The hyperfine ground state of a manganese ion with 15 nuclei

A spin 5/2, S₁, has H = Σ A S₁·I (model values, MHz) with 1 × ⁵⁵Mn (I = 5/2, A = 10), 2 × ¹⁹F (I = 1/2, A = 6), 2 × ³⁵Cl (I = 3/2, A = 4), 4 × ¹⁴N (I = 1, A = 2) and 6 × ¹H (I = 1/2, A = −3). Bound the lowest energy E₀.

Bounds are rounded outwards (lower ones down, upper ones up), term by term in the sums for δ. Errors come from the printed bounds.

E₀ is at least the sum of the minima of H's parts, and for spins a ≤ b a dot product lies between −a(b+1) and ab. Nucleus by nucleus, E₀ ≥ −10×(5/2)×(5/2 + 1) − 2×6×(1/2)×(5/2 + 1) − 2×4×(3/2)×(5/2 + 1) − 4×2×1×(5/2 + 1) − 6×3×(5/2)×(1/2) = −201.

Call the groups' total spins S₂ to S₆. A star of bonds has no sign problem, so by Perron–Frobenius the ground state has each at its largest size, K = 5/2 for S₂, 2×1/2 = 1 for S₃, 2×3/2 = 3 for S₄, 4×1 = 4 for S₅ and 6×1/2 = 3 for S₆. Lieb–Mattis gives its total spin, S = |5/2 + 1 + 3 + 4 − 3 − 5/2| = 5. The collinear state gives E₀ ≤ −(5/2)×(10×5/2 + 6×1 + 4×3 + 2×4 + 3×3) = −150, and group by group E₀ ≥ −10×(5/2)×(5/2 + 1) − 6×1×(5/2 + 1) − 4×(5/2)×(3 + 1) − 2×(5/2)×(4 + 1) − 3×(5/2)×3 = −196.

Slice the couplings into nested layers, each with one coupling to a sum of spins S(…):
  4 S₁·S₂ ≥ −4×(5/2)×(5/2 + 1) = −35
  2 S₁·S(2,3) ≥ −2×(5/2)×(7/2 + 1) = −22.5
  2 S₁·S(2,3,4) ≥ −2×(5/2)×(13/2 + 1) = −37.5
  2 S₁·S(2,3,4,5) ≥ −2×(5/2)×(21/2 + 1) = −57.5
  −3 S₁·S₆ ≥ −3×(5/2)×3 = −22.5
So E₀ ≥ −175.

The negative couplings give at least −22.5, and the positive ones can be treated better. Split S₁ into 5 spins 1/2, and minimize each alone. For spin 1/2 and A > 0 the ground state has every group up and the central spin down, mixed with single flip-flops. Its energy is −ΣAK/2 − δ, where the secular equation reads δ = Σ A²K/(2ΣAK + 2δ − A). Here 2ΣAK = 102 and A²K = 10²×5/2 = 250, 6²×1 = 36, 4²×3 = 48, 2²×4 = 16. The right side falls with δ, so upper and lower bounds alternate, starting from half the largest A:
  δ ≤ 5 gives δ ≥ 250/102 + 36/106 + 48/108 + 16/110 ≥ 2.45 + 0.339 + 0.444 + 0.145 = 3.378
  δ ≥ 3.378 gives δ ≤ 250/98.756 + 36/102.756 + 48/104.756 + 16/106.756 ≤ 2.532 + 0.351 + 0.459 + 0.15 = 3.492
  δ ≤ 3.492 gives δ ≥ 250/98.984 + 36/102.984 + 48/104.984 + 16/106.984 ≥ 2.5256 + 0.3495 + 0.4572 + 0.1495 = 3.4818
  δ ≥ 3.4818 gives δ ≤ 250/98.9636 + 36/102.9636 + 48/104.9636 + 16/106.9636 ≤ 2.5262 + 0.3497 + 0.4574 + 0.1496 = 3.4829
So E₀ ≥ −22.5 − 5×(102/4 + 3.4829) = −167.4145.

From above, couple spins of sizes a and b to c (a ⊗ b → c), step by step. In a coupled state Sᵢ acts as gᵢS(X) (projection theorem), with g = 1 at first. Joining X to Y adds the energy G times the product S(X)·S(Y), where G = Σ A gᵢgⱼ over the bonds between them:
  Align S(1,6) to 11/2: g = 5/11 for spin 5/2 and 6/11 for spin 3, inner bonds −3×7.5 = −22.5.
  Align S(2,3,4,5) to 21/2: g = 2/21 for spin 1, 5/21 for spin 5/2, 2/7 for spin 3 and 8/21 for spin 4.
  S(1,6) with S(2,3,4,5), 11/2 ⊗ 21/2 → 5: product (30 − 35.75 − 120.75)/2 = −63.25, G = 10×(5/21)×(5/11) + 6×(2/21)×(5/11) + 4×(2/7)×(5/11) + 2×(8/21)×(5/11) = 170/77, energy −1955/14.
So E₀ ≤ −22.5 − 1955/14 = −1135/7, with S = 5.

Diagonalizing 2358 states certifies −165.63 ≤ E₀ ≤ −165.62 MHz. Measured from the upper end, and relative to the 15.62 that it gains below the collinear state, the errors are 227% for nuclei, 194% for groups, 60% for layers, 11% for δ and 22% for the coupled state. At total Sᶻ = 5, ⟨Sᶻ⟩ ≈ −1.994 for S₁, 2.092 for S₂, 0.879 for S₃, 2.720 for S₄, 3.786 for S₅ and −2.482 for S₆, which add up to it apart from rounding.